Critical couplings of the Woods–Saxon well of radius 1, from Birman–Schwinger traces

In the continuum in three dimensions, H = −∇² − g v(r) (ħ = 1, mass ½), with v(r) = 1/(1 + e^(r − 1)). Bound states with ℓ = 0 appear at couplings g₁ < g₂ < …. Bound the first two from the sums Tₙ = Σⱼ gⱼ⁻ⁿ, then repeat for ℓ = 1 and for ℓ = 2.

Bounds are rounded outwards (lower ones down, upper ones up). Percentages come from the printed numbers.

At zero energy the radial function is f, with f″ + 2f′/r = −g v f and f(0) = 1. It decays when the Jost function D(g) = f(∞) vanishes. Expanding f = Σ(−g)ⁿfₙ gives f₀ = 1 and fₙ₊₁(r) = ∫₀^r s v(s) [1 − s/r] fₙ(s) ds, and these nested integrals were enclosed with piecewise Taylor polynomials in 0.3 s. With D = Σ(−g)ⁿdₙ:

d₁ = ∫ r v dr ≈ 1.806286
d₂ ≈ 0.7578273, d₃ ≈ 0.1389547, d₄ ≈ 0.01423923, d₅ ≈ 0.0009309004

Decimals are shown rounded, and later steps use unrounded values. D is the determinant Π(1 − g/gⱼ) of a positive kernel, so T₁ = d₁, T₂ = d₁T₁ − 2d₂, and so on by Newton's identities:

T₂ ≈ 3.2626694 − 1.5156546 ≈ 1.7470148
T₃ ≈ 3.1556085 − 1.3688529 + 0.41686417 ≈ 2.2036198
T₄ ≈ 3.9803678 − 1.3239355 + 0.25099198 − 0.056956907 ≈ 2.8504674
T₅ ≈ 3.7004866

Positivity means Tₙ^(−1/n) < g₁ < Tₙ₋₁/Tₙ. By Bonferroni's inequalities, the first zero of D cut off at order n is a lower bound for odd n and an upper one for even n. A validated node count gives 0.76976825 < g₁ < 0.76976826, and brackets give each printed bound's relative error, from the middle of that interval.

n | Tₙ^(−1/n) | Tₙ₋₁/Tₙ | zero at order n
1 | 0.553 (28%) | none | 0.553 (28%)
2 | 0.756 (1.8%) | 1.034 (34%) | 0.875 (14%)
3 | 0.7684 (0.18%) | 0.793 (3.0%) | 0.7644 (0.70%)
4 | 0.76961 (0.021%) | 0.7731 (0.43%) | 0.77006 (0.038%)
5 | 0.769747 (0.0028%) | 0.77030 (0.069%) | 0.7697583 (0.0013%)

Four traces also define a 2×2 Ritz problem, (T₁ − gT₂)(T₃ − gT₄) = (T₂ − gT₃)², or g² − 10.48696g + 7.494300 = 0. Its roots G₁ ≈ 0.77137 and G₂ ≈ 9.7156 give g₁ ≤ 0.7714, 2.0 times closer than T₃/T₄, and g₂ ≤ 9.72. Taking G₂⁻⁴ ≈ 0.000112 out of T₄ raises that trace's bound from 0.7696104 to g₁ ≥ 0.7696180, which removes 4.8% of its error. Taking G₁⁻² ≈ 1.6806 out of T₂ gives g₂ ≥ 3.88, which is 15% below the node count's g₂ ≈ 4.5806.

For ℓ = 1, the kernel is [1 − (s/r)³]/3:
d₁ = ∫ r v dr/3 ≈ 0.6020954
d₂ ≈ 0.1347669, d₃ ≈ 0.01593725, d₄ ≈ 0.001168119
T₂ ≈ 0.36251882 − 0.26953390 ≈ 0.09298492
T₃ ≈ 0.05598579 − 0.08114255 + 0.04781174 ≈ 0.02265498
T₄ ≈ 0.013640456 − 0.012531294 + 0.009595743 − 0.004672478 ≈ 0.006032427
Then g² − 31.99724g + 104.7525 = 0, so 3.588 ≤ g₁ ≤ 3.703 and, from T₂, 7.06 ≤ g₂ ≤ 28.3.

For ℓ = 2, the kernel is [1 − (s/r)⁵]/5:
d₁ = ∫ r v dr/5 ≈ 0.3612572
d₂ ≈ 0.05453964, d₃ ≈ 0.004696757, d₄ ≈ 0.0002644388
T₂ ≈ 0.1305068 − 0.1090793 ≈ 0.02142750
T₃ ≈ 0.007740838 − 0.019702838 + 0.014090270 ≈ 0.002128270
T₄ ≈ 0.00076885302 − 0.00116864795 + 0.00169673729 − 0.00105775524 ≈ 0.0002391871
Then g² − 68.50466g + 519.9650 = 0, so 8.04 ≤ g₁ ≤ 8.70 and, from T₃, 11.8 ≤ g₂ ≤ 59.9.

In these two cases node counts give g₁ ≈ 3.6078 and 8.1872, and g₂ ≈ 9.5523 and 16.256, so g₂/g₁ goes from 5.95 to 2.65 and 1.99. Bargmann's 1/T₁ now falls short of g₁ by 54% and 66%, and T₂^(−1/2) by 9.1% and 17%. These intervals don't order the second ℓ = 0 level and the first ℓ = 2 level, which the node count puts at g ≈ 4.5806 and 8.1872.